The saturation field of the spin-3/2 XX J₁–J₂ chain with single-ion anisotropy

Each site n ∈ ℤ has a spin Sₙ of length 3/2 (ħ = 1), and

H = H₀ − h Sᶻ_total, with H₀ = Σₙ [SˣₙSˣₙ₊₁ + SʸₙSʸₙ₊₁ + 1.5 (SˣₙSˣₙ₊₂ + SʸₙSʸₙ₊₂) + (Sᶻₙ)²].

Bracket h_sat, the least h at which the polarized state is a ground state.

Upper bounds are rounded up, after adding a tiny safety margin.

The polarized state has ⟨H₀⟩ = 2.25 per site. A magnon (one spin lowered by a step) of momentum k costs h + T(k), with T(k) = −2 + 3 cos k + 4.5 cos 2k.

With u = cos k, h + T = h + 9u² + 3u − 6.5. This is h + 5.5 at k = 0 and h − 0.5 at k = π. Over all k, the largest root in h occurs at cos k = −1/6. Below it a magnon lowers the energy, so h_sat ≥ h₁ = 6.75, where h + T = 9(u + 1/6)².

For each spin let ν = s − Sᶻ and β = S⁺/√(2s). Then, summing the quadratic form over sites, H = const + β†(h + T)β + V, with

V = Σₙ (h + 1) νₙ(νₙ − 1)/3.

At h = 6.75, with |A|² = A†A, β†(h + T)β = Σₙ [(1/12) |3S⁺ₙ + S⁺ₙ₊₁ + 3S⁺ₙ₊₂|²]. Every part is nonnegative at h₁, so h_sat = h₁ exactly.

For comparison, H is the sum of the translates of

K = (1/2) (Sˣ₁Sˣ₂ + Sʸ₁Sʸ₂ + Sˣ₂Sˣ₃ + Sʸ₂Sʸ₃) + (3/2) (Sˣ₁Sˣ₃ + Sʸ₁Sʸ₃) + (1/3) [(Sᶻ₁)² + (Sᶻ₂)² + (Sᶻ₃)²] − h[(1/3) (Sᶻ₁ + Sᶻ₂ + Sᶻ₃)],

whose polarized state lies below all its states with 1, 2, 3 and 4 magnons beyond h ≈ 8.75000, 7.046, 5.473 and 4.529 respectively (no larger number needs more than the highest of these), so h_sat ≤ 8.75001. Adding to K the best terms that cancel between translates gives 6.75001.

With coupling g on (Sᶻₙ)², the cluster S₁…S₄ confirms each h₁ as h_sat to 0.00001:

g | h₁ | reached at
−1 | 2.75 | cos k = −1/6
0.25 | 5.25 | cos k = −1/6
0.5 | 5.75 | cos k = −1/6
1.5 | 7.75 | cos k = −1/6
2 | 8.75 | cos k = −1/6
3 | 10.75 | cos k = −1/6